The hyperfine ground state of a trapped electron with 56 nuclei

A spin 1/2, S₁, has H = Σ A S₁·I (model values, MHz) with 6 × ²³Na (I = 3/2, A = 60), 6 × ¹⁹F (I = 1/2, A = 24), 8 × ²³Na (I = 3/2, A = 6), 12 × ³⁹K (I = 3/2, A = 3) and 24 × ³⁹K (I = 3/2, A = 1). Bound the lowest energy E₀.

Bounds are rounded outwards (lower ones down, upper ones up), term by term in the sums for δ. Errors come from the printed bounds.

E₀ is at least the sum of the minima of H's parts, and for spins a ≤ b a dot product lies between −a(b+1) and ab. Nucleus by nucleus, E₀ ≥ −6×60×(1/2)×(3/2 + 1) − 6×24×(1/2)×(1/2 + 1) − 8×6×(1/2)×(3/2 + 1) − 12×3×(1/2)×(3/2 + 1) − 24×1×(1/2)×(3/2 + 1) = −693.

Call the groups' total spins S₂ to S₆. A star of bonds has no sign problem, so by Perron–Frobenius the ground state has each at its largest size, K = 6×3/2 = 9 for S₂, 6×1/2 = 3 for S₃, 8×3/2 = 12 for S₄, 12×3/2 = 18 for S₅ and 24×3/2 = 36 for S₆. Lieb–Mattis gives its total spin, S = |9 + 3 + 12 + 18 + 36 − 1/2| = 155/2. The collinear state gives E₀ ≤ −(1/2)×(60×9 + 24×3 + 6×12 + 3×18 + 1×36) = −387, and group by group E₀ ≥ −60×(1/2)×(9 + 1) − 24×(1/2)×(3 + 1) − 6×(1/2)×(12 + 1) − 3×(1/2)×(18 + 1) − 1×(1/2)×(36 + 1) = −434.

Slice the couplings into nested layers, each with one coupling to a sum of spins S(…):
  36 S₁·S₂ ≥ −36×(1/2)×(9 + 1) = −180
  18 S₁·S(2,3) ≥ −18×(1/2)×(12 + 1) = −117
  3 S₁·S(2,3,4) ≥ −3×(1/2)×(24 + 1) = −37.5
  2 S₁·S(2,3,4,5) ≥ −2×(1/2)×(42 + 1) = −43
  S₁·S(2…6) ≥ −1×(1/2)×(78 + 1) = −39.5
So E₀ ≥ −417.

For spin 1/2 and A > 0 the ground state has every group up and the central spin down, mixed with single flip-flops. Its energy is −ΣAK/2 − δ, where the secular equation reads δ = Σ A²K/(2ΣAK + 2δ − A). Here 2ΣAK = 1548 and A²K = 60²×9 = 32400, 24²×3 = 1728, 6²×12 = 432, 3²×18 = 162, 1²×36 = 36. The right side falls with δ, so upper and lower bounds alternate, starting from half the largest A:
  δ ≤ 30 gives δ ≥ 32400/1548 + 1728/1584 + 432/1602 + 162/1605 + 36/1607 ≥ 20.93 + 1.09 + 0.26 + 0.1 + 0.02 = 22.4
  δ ≥ 22.4 gives δ ≤ 32400/1532.8 + 1728/1568.8 + 432/1586.8 + 162/1589.8 + 36/1591.8 ≤ 21.14 + 1.11 + 0.28 + 0.11 + 0.03 = 22.67
  δ ≤ 22.67 gives δ ≥ 32400/1533.34 + 1728/1569.34 + 432/1587.34 + 162/1590.34 + 36/1592.34 ≥ 21.13 + 1.101 + 0.272 + 0.101 + 0.022 = 22.626
  δ ≥ 22.626 gives δ ≤ 32400/1533.252 + 1728/1569.252 + 432/1587.252 + 162/1590.252 + 36/1592.252 ≤ 21.132 + 1.102 + 0.273 + 0.102 + 0.023 = 22.632
So E₀ ≥ −(1548/4 + 22.632) = −409.632, and E₀ ≤ −409.626.

From above, couple spins of sizes a and b to c (a ⊗ b → c), step by step. In a coupled state Sᵢ acts as gᵢS(X) (projection theorem), with g = 1 at first. Joining X to Y adds the energy G times the product S(X)·S(Y), where G = Σ A gᵢgⱼ over the bonds between them:
  Align S(2,3) to 12: g = 1/4 for spin 3 and 3/4 for spin 9.
  Align S(4,5,6) to 66: g = 2/11 for spin 12, 3/11 for spin 18 and 6/11 for spin 36.
  S₁ with S(2,3), 1/2 ⊗ 12 → 23/2: product (143.75 − 0.75 − 156)/2 = −6.5, G = 60×(3/4) + 24×(1/4) = 51, energy −331.5; g scales by (0.75 − 6.5)/143.75 = −1/25 and 26/25.
  S(1,2,3) with S(4,5,6), 23/2 ⊗ 66 → 155/2: product (6083.75 − 143.75 − 4422)/2 = 759, G = 6×(−1/25)×(2/11) + 3×(−1/25)×(3/11) + 1×(−1/25)×(6/11) = −27/275, energy −74.52.
So E₀ ≤ −331.5 − 74.52 = −406.02, with S = 155/2.

Diagonalizing 6 states certifies −409.6293 ≤ E₀ ≤ −409.6292 MHz. Measured from the upper end, and relative to the 22.6292 that it gains below the collinear state, the errors are 1252% for nuclei, 108% for groups, 33% for layers, 0.012% for δ's lower bound on E₀ and 16% for the coupled state. At total Sᶻ = 155/2, ⟨Sᶻ⟩ ≈ −0.471 for S₁, 8.973 for S₂, 2.999 for S₃, 12.000 for S₄, 18.000 for S₅ and 36.000 for S₆, which add up to it apart from rounding.